Three strictly correlated electrons in a power-law dot

In the continuous plane, three electrons have a density ρ ∝ (1 + r²/4)⁻⁴. Pairs at distance d repel with w = 1/√(d² + 1). V is the least mean repulsion of any plan, a joint distribution of the 3 positions with density ρ.

Bounds on V are rounded outwards (lower ones down, upper ones up), and percentages come from the printed numbers.

A first bound uses only ∫r²ρ = 3·2 = 6. As Σ_{i<j} d² = 3Σ|r_i|² − |Σr_i|², the mean d² of the 3 pairs is at most 1·6 = 6, and since w is falling and convex in d², V is at least 3 times w at that d²: V ≥ 1.13.

Upper bounds. The mean number N(r) within r is 1, 2 at r = 0.761, 1.33. Cut ρ into 1200 thin annuli of equal weight, deal them into 400 equally likely configurations, optimize each one's angles and rotate it at random. Placing electrons at N(r) = t, 1 + t, 2 + t for 0 < t < 1 gives V ≤ 1.38770, the zigzag t, 2 − t, 2 + t gives 1.36585, and annealing the deal gives 1.36106 (2 s).

Lower bounds. Suppose w ≥ g = u(r) + u(r′) + Σ_{l≤L} K_l(r, r′) cos lθ at all radii and mutual angles θ, where each kernel K_l is positive semidefinite. Summed over all pairs and self-pairs, its term is a sum of squared multipole moments, which average at least those of ρ (zero for l > 0). So V ≥ 2∫ρu + ½∬ρρK₀ − ½Σ∫ρK_l(r, r). A semidefinite program finds g in 18 radial splines, and interval arithmetic checks it everywhere, lowering it slightly where needed. Gaps to the best plan are relative to its repulsion:
L | unknowns | V ≥ | gap | time | g at r = r′ = 1
0 | 171 | 1.25500 | 7.8% | 5 s | 0.447
1 | 342 | 1.36032 | 0.054% | 8 s | 0.559 + 0.119 cos θ
2 | 513 | no gain | 0.054% | 9 s | 0.559 + 0.119 cos θ
3 | 684 | no gain | 0.054% | 9 s | 0.559 + 0.119 cos θ
Terms of g under 0.0005 in size are left out.

So 1.36032 ≤ V ≤ 1.36106. What follows is uncertified.

The bound's derivative approximates the Kantorovich potential v = δV/δρ; a trap −v would balance the repulsion. The last three columns are averages over the best plan, for an electron at r and for the count within r:
r | N(r) | ρ | v − v(2.4) | outward force | distance to nearest neighbour | count's variance
0.31 | 0.21 | 0.65 | 0.654 | 0.25 | 1.5 | 0.16
0.56 | 0.61 | 0.53 | 0.580 | 0.33 | 1.2 | 0.24
0.71 | 0.90 | 0.45 | 0.528 | 0.35 | 1.3 | 0.36
0.86 | 1.20 | 0.36 | 0.474 | 0.37 | 1.6 | 0.37
1 | 1.46 | 0.29 | 0.423 | 0.37 | 1.5 | 0.25
1.2 | 1.81 | 0.21 | 0.350 | 0.36 | 1.7 | 0.39
1.4 | 2.09 | 0.15 | 0.281 | 0.34 | 1.6 | 0.37
1.7 | 2.41 | 0.081 | 0.184 | 0.30 | 1.7 | 0.24
2.4 | 2.79 | 0.020 | 0 | 0.22 | 2.6 | 0.16

How closely the rounded series for g follow w at r = r′ = 1:
θ | w | L = 1
15° | 0.968 | 0.674
30° | 0.888 | 0.662
45° | 0.794 | 0.643
60° | 0.707 | 0.619
75° | 0.635 | 0.590
90° | 0.577 | 0.559
105° | 0.533 | 0.528
120° | 0.500 | 0.500
150° | 0.460 | 0.456
180° | 0.447 | 0.440

Each program's dual is a relaxed pair distribution. In any plan 3 + 2⟨Σ_{i<j} cos lθ⟩ is a mean square, but these distributions need to keep it nonnegative only for l ≤ L:
l | L = 1 | plan
1 | 0.2 | 0.1
2 | 0.3 | 0.4
3 | 8 | 7
4 | 0.6 | 1.9
5 | 1.9 | 1.5
6 | 6 | 4

Some of the plan's configurations, as radii and angles from the outermost, with their repulsion before rounding:
1.6 at 0°, 1.5 at 145°, 0.21 at 253°: repulsion 1.37
1.5 at 0°, 1.4 at 131°, 0.38 at 247°: repulsion 1.41
2.9 at 0°, 0.75 at 116°, 0.50 at 267°: repulsion 1.25
3.8 at 0°, 0.61 at 103°, 0.57 at 263°: repulsion 1.15
2.2 at 0°, 0.71 at 112°, 0.66 at 251°: repulsion 1.35